Sums of squares for the gap of a 6-state chain with a matrix-product ground state

On an infinite chain with the states |0⟩, |1⟩, |2⟩, |3⟩, |4⟩, |5⟩, Ω has amplitudes ⋯A(s₁)A(s₂)⋯, where
A(0) = [[0,0,0], [0,0,0], [2,0,0]]
A(1) = [[0,0,1], [0,0,0], [0,0,0]]
A(2) = [[0,0,0], [1,0,0], [0,1,0]]
A(3) = [[0,1,0], [0,0,1], [0,0,0]]
A(4) = [[1,0,0], [0,2,0], [0,0,2]]
A(5) = [[1,0,0], [0,−1,0], [0,0,1]]
In H = Σhᵢ, each h projects 2 adjacent sites on the kernel of their density matrix in Ω. Bound the bulk gap Δ.

All bounds are rounded outwards (lower ones down, upper ones up). The percentage width comes from the printed bounds, as does the factor after “at least”, which is rounded down.

The entries of A(s₁)A(s₂) give the 2-site states that occur in Ω:
(1,1): 2|10⟩ + |32⟩ + |44⟩ + |45⟩ + |54⟩ + |55⟩
(1,2): |12⟩ + 2|34⟩ − |35⟩ + |43⟩ + |53⟩
(1,3): 2|14⟩ + |15⟩ + |33⟩ + |41⟩ + |51⟩
(2,1): |24⟩ + |25⟩ + 2|30⟩ + 2|42⟩ − |52⟩
(2,2): |23⟩ + |32⟩ + 4|44⟩ − 2|45⟩ − 2|54⟩ + |55⟩
(2,3): |21⟩ + 2|34⟩ + |35⟩ + 2|43⟩ − |53⟩
(3,1): 2|04⟩ + 2|05⟩ + |22⟩ + 4|40⟩ + 2|50⟩
(3,2): 2|03⟩ + 2|24⟩ − |25⟩ + 2|42⟩ + |52⟩
(3,3): 2|01⟩ + |23⟩ + 4|44⟩ + 2|45⟩ + 2|54⟩ + |55⟩
They span 9 of 36 dimensions. Products of length 2 span all 3×3 matrices and 3 sites have exactly 9 zero-energy states. So on any longer stretch those differ only by their end indices, and Ω is the infinite chain's only one. The range of h, split into the parts P that it does not mix, is the orthogonal complement, spanned by these vectors:
P₁: |00⟩; |02⟩; |11⟩; |13⟩; |20⟩; |31⟩
P₂: |45⟩ − |54⟩; 2|01⟩ + |10⟩ − |23⟩ − |45⟩ − |55⟩; |01⟩ + |10⟩ − |23⟩ − 2|32⟩ − |45⟩ + |55⟩; |01⟩ − |10⟩ − 2|23⟩ + 2|32⟩; 2|01⟩ − |44⟩ − |45⟩ + 2|55⟩
P₃: |25⟩ + |52⟩; |03⟩ + |30⟩ − |42⟩; |03⟩ + |25⟩ − |30⟩ − |52⟩; |03⟩ − 2|24⟩ + |42⟩
P₄: |04⟩ − |05⟩; |04⟩ − |50⟩; |05⟩ − |40⟩ + |50⟩; |04⟩ − 2|22⟩
P₅: |35⟩ + |53⟩; |12⟩ − |21⟩ + |35⟩; |12⟩ − |34⟩ + |43⟩; |12⟩ + 2|21⟩ − |43⟩
P₆: |15⟩ − |33⟩; |15⟩ − |41⟩; |15⟩ − |51⟩; |14⟩ − |33⟩ − |41⟩

The transfer map E(X) = ΣA(s)XA(s)ᵀ is [[2,1,1], [1,5,1], [4,1,5]] on X₁₁,X₂₂,X₃₃, [[1,1], [1,3]] on X₁₂,X₂₃ (likewise transposed) and 3 on X₁₃ (likewise transposed). From (x − 1)(x − 3)²(x − 4)(x − 7)(x² − 4x + 2)² = 0 its top eigenvalue is λ = 7, with left eigenvector L = diag(1, 1, 1) and right R = diag(1, 2, 3). The next in modulus is 4, so the correlation length is 1.79.

One site has density matrix [[4,0,0,0,0,0], [0,3,0,0,0,0], [0,0,3,0,0,0], [0,0,0,5,0,0], [0,0,0,0,21,3], [0,0,0,0,3,6]]/42. A single mode Σₓe^(ikx)(Oₓ − ⟨O⟩)Ω is orthogonal to Ω, so Δ is at most its energy f/S, where f and S are the Fourier sums over all x of ⟨O₀†HOₓ⟩ and of the connected Cₓ = ⟨O₀†Oₓ⟩. The 9 best distinct bounds from the |s⟩⟨t|, with k the best multiple of π/2 or π/3 for each O:
O | ⟨O⟩ | C₀, C₁, C₂ | f | k | S | Δ ≤
|3⟩⟨2| | 0 | 1/14, 1/147, 1/343 | 0.09684 − 0.02398 cos k | 0 | 2/21 | 0.766
|3⟩⟨4| | 0 | 1/2, 8/147, 9/343 | 0.636 − 0.0861 cos k | 0 | 229/322 | 0.774
|4⟩⟨0| | 0 | 2/21, 4/147, 4/343 | 0.09417 − 0.00009799 cos k | 0 | 4/21 | 0.494
|4⟩⟨1| | 0 | 1/14, 1/49, 3/343 | 0.0739 − 0.0000735 cos k | 0 | 1/7 | 0.517
|4⟩⟨2| | 0 | 1/14, 5/147, 6/343 | 0.0538 + 0.0126 cos k | 0 | 67/322 | 0.320
|4⟩⟨3| | 0 | 5/42, 8/147, 9/343 | 0.0943 + 0.0204 cos k | 0 | 319/966 | 0.348
|4⟩⟨4| | 1/2 | 1/4, 5/196, 5/1372 | 0.338 − 0.0625 cos k | 0 | 13/42 | 0.891
|4⟩⟨5| | 1/14 | 27/196, 13/196, 53/1372 | 0.1091 + 0.01553 cos k | 0 | 199/441 | 0.277
|5⟩⟨4| | 1/14 | 97/196, 13/196, 53/1372 | 0.655 − 0.0816 cos k | 0 | 713/882 | 0.710
Optimizing a plane wave of one tensor B that replaces the A's on 1, 2 sites (45, 270 parameters, 0.2 s) gives Δ ≤ 0.124, 0.120 at k = 0.

Lower bounds. Let εₘ be the least nonzero level of m consecutive terms with open ends. Terms more than 1 apart commute, so their products are ≥ 0, and ‖h‖ ≤ 1. Squaring the block and adding its translates, as Knabe did, then gives Δ ≥ (mεₘ − 1)/(m − 1), which no length below makes positive. More flexibly, a semidefinite program makes Σᵢⱼhᵢhⱼ/(m − |i − j|) − γΣhᵢ/m + Y⊗1 − 1⊗Y ≥ 0 on the block, where Y acts on the excited states of m − 1 terms, within each class of strings that they connect. Over all translates Y cancels and only distant products are missing, so H² ≥ γH and Δ ≥ γ.
m | largest matrix | εₘ ≥ | unknowns in Y | γ | seconds
2 | 38 | 0.3459 | 61 | fails (≈ −0.064) | 0.1
3 | 196 | 0.2529 | 2678 | 0.0871 | 12

What mattered at m = 3. Each version of that inequality is limited by a worst block state (uncertified), whose products at distance 0, 1, … add up to about the best γ, in units of its energy. With Y = 0 it has 26, 51, 23% of its energy on successive terms, whereas Y forces equal shares.
version | % of its energy in the leading parts of h | products by distance | γ
Y = 0 | P₂: 34, P₅: 28, P₃: 16, P₆: 16, the rest: 6 | 1.000, −1.126, 0.022 | none
no products beyond distance 1 | P₂: 32, P₅: 25, P₃: 23, P₆: 10, the rest: 10 | 1.0000, −0.9760 | 0.0240
full | P₅: 34, P₃: 28, P₂: 26, P₆: 6, the rest: 6 | 1.0000, −0.9358, 0.0229 | 0.0871
The best trial state puts <1, 24, 28, 4, 36, 8% of its energy in P₁, P₂, P₃, P₄, P₅, P₆.

So 0.0871 ≤ Δ ≤ 0.120, a width of 27% of the upper bound. The level ε₃ exceeds Δ by a factor of at least 2.1. A ring of 5 sites has gap 0.111 (uncertified).